Sturmian bounds for LiHe₂H₄¹⁰⁺ as a piece of the face-centred cubic lattice

Nuclei 1–7, of charges 1, 1, 2, 3, 1, 2, 1, are fixed at (0,0,1), (0,1,0), (0,2,1), (1,1,1), (1,2,2), (2,0,1) and (2,2,1), in units of 1/√2. An electron in ℝ³, at distances r₁, …, r₇ from them, has H = −½Δ − 1/r₁ − 1/r₂ − 2/r₃ − 3/r₄ − 1/r₅ − 2/r₆ − 1/r₇ in atomic units. We enclose its ground energy E.

Bounds are rounded outwards (lower ones down, upper ones up), and the ratios Mv/v up for E's lower bound and down for its upper one. Gaps and percentages of −E come from the printed bounds.

The point group C₂ makes the sites within {1,7} and {2,5} equivalent. The table gives the distances Rᵢⱼ, the potential of the other charges Zⱼ, and ⟨H⟩ (rounded up) in each nucleus's own 1s orbital. Distances, overlaps and matrices are shown rounded, but used unrounded.
site | to 1 | to 2 | to 3 | to 4 | to 5 | to 6 | to 7 | Σ Zⱼ/Rᵢⱼ | 1s energy
1 | 0 | 1 | 1.41 | 1 | 1.73 | 1.41 | 2 | 7.91 | −6.84
2 | 1 | 0 | 1 | 1 | 1.73 | 1.73 | 1.73 | 8.31 | −6.98
3 | 1.41 | 1 | 0 | 1 | 1 | 2 | 1.41 | 7.41 | −9.11
4 | 1 | 1 | 1 | 0 | 1 | 1 | 1 | 8.00 | −12.4
6 | 1.41 | 1.73 | 2 | 1 | 1.73 | 0 | 1.41 | 6.57 | −8.37
Site 4 gives E ≤ −12.4, and merging all 11 units of charge gives E ≥ −60.5.

In the inner product of −½Δ + k²/2, k/rᵢ = Σₙ Pᵢₙ/n, where Pᵢₙ projects on the n² Sturmians of shell n about site i (hydrogen orbitals, all with exponent k). So H ≥ −k²/2 exactly when K = Σ ZᵢPᵢₙ/n is at most k (Birman–Schwinger). Past shell N, replacing 1/n by 1/(N+1) raises K and gives a lower bound on E, while replacing it by 0 gives an upper bound. As Σₙ Pᵢₙ = 1, either leaves a finite matrix.

For N = 1, K ≤ 5.5 + ½Σ ZᵢPᵢ₁, and that sum's nonzero eigenvalues are those of Mᵢⱼ = S(Rᵢⱼ)Zⱼ, with the overlap S(R) = (1+kR)e^(−kR). For a positive v, the top one lies between the least and greatest (Mv)ᵢ/vᵢ (Collatz–Wielandt). At k = 7.1, S(1) = 0.0067 and the rest are under 0.0005. With v = 1 the greatest ratio is 3.054. So K ≤ 5.5 + 3.054/2 ≤ 7.1, and E ≥ −25.205.
For the upper bound, K ≥ Σ ZᵢPᵢ₁. At k = 3.3, S(1) = 0.159, S(1.41) = 0.053, S(1.73) = 0.022 and S(2) = 0.010. Here are M, with its columns summed over equivalent sites, and a v:
M | 1,7 | 2,5 | 3 | 4 | 6 | v | Mv/v
1 | 1.010 | 0.181 | 0.107 | 0.476 | 0.107 | 1 | 3.307
2 | 0.181 | 1.022 | 0.317 | 0.476 | 0.044 | 1 | 3.467
3 | 0.107 | 0.317 | 2 | 0.476 | 0.021 | 1 | 4.347
4 | 0.317 | 0.317 | 0.317 | 3 | 0.317 | 4 | 3.317
6 | 0.107 | 0.044 | 0.021 | 0.476 | 2 | 1 | 4.074
So K reaches 3.307 ≥ 3.3, and E ≤ −5.445.

More shells, with k tuned, give these bounds in interval arithmetic. Only functions invariant under C₂ are needed, as the ground state is positive.
N | functions | tail 11/(N+1) | lower | upper | gap/(−E) | time
1 | 5 | 11/2 | −24.6 | −5.7 | 151% | 40 ms
2 | 19 | 11/3 | −16.3 | −7.9 | 67% | 30 ms
3 | 52 | 11/4 | −13.6 | −10.1 | 28% | 40 ms
4 | 108 | 11/5 | −13.0 | −11.6 | 11% | 50 ms
6 | 323 | 11/7 | −12.65 | −12.34 | 2.5% | 0.2 s
8 | 720 | 11/9 | −12.59 | −12.44 | 1.2% | 0.8 s
11 | 1780 | 11/12 | −12.550 | −12.489 | 0.49% | 5.6 s
From N = 6 to 11 the gap falls like N^−2.7. The upper bound passes site 4's −12.4 by N = 8. An uncertified Ritz calculation in 364 Gaussians gives −12.526.

A cut only misprices the weight beyond it. Here, uncertified, are the N = 11 trial state's weights ⟨Pᵢₙ⟩ in percent, the Gaussians' ⟨1/rᵢ⟩ = −∂E/∂Zᵢ, and the same derivative of the N = 2 lower bound.
site | n=1 | 2 | 3 | 4 | 5 | 6 | n>6 | ⟨1/rᵢ⟩ | at N=2
1 | 1.4 | 10.0 | 30.5 | 34.9 | 12.4 | 3.5 | 7.3 | 0.989 | 1.85
2 | 1.8 | 11.7 | 31.7 | 32.7 | 11.3 | 3.6 | 7.2 | 1.02 | 1.85
3 | 4.0 | 13.7 | 30.6 | 29.8 | 10.8 | 3.9 | 7.2 | 1.09 | 1.86
4 | 75.4 | 20.9 | 3.0 | 0.4 | 0.2 | <0.1 | 0.1 | 3.01 | 5.44
6 | 1.9 | 9.1 | 26.8 | 34.1 | 16.1 | 4.7 | 7.3 | 0.976 | 1.86
So ⟨−½Δ⟩ ≈ −12.53 + 2×0.989 + 2×1.02 + 2×1.09 + 3×3.01 + 2×0.976 ≈ 4.7. Cutting only some sites from 8 shells to 2 drops the lower bound from −12.59 to −13.20 for {6} (4.9% of −E), −13.15 for {1,7} (4.5%), −13.13 for {2,5} (4.3%), −13.13 for {3} (4.3%) and −12.60 for {4} (0.080%).

Changing the charge of {4}, at N = 8:
charge | E
0.75 | [−7.763, −7.721]
1.5 | [−8.988, −8.951]
2.25 | [−10.549, −10.490]
3 | [−12.59, −12.44]
3.75 | [−15.18, −14.87]
4.5 | [−18.37, −17.79]
E is concave in it, with slope −⟨1/r₄⟩. So the chords from 3 to 2.25 and 3.75 prove 2.5 ≤ ⟨1/r₄⟩ ≤ 3.66.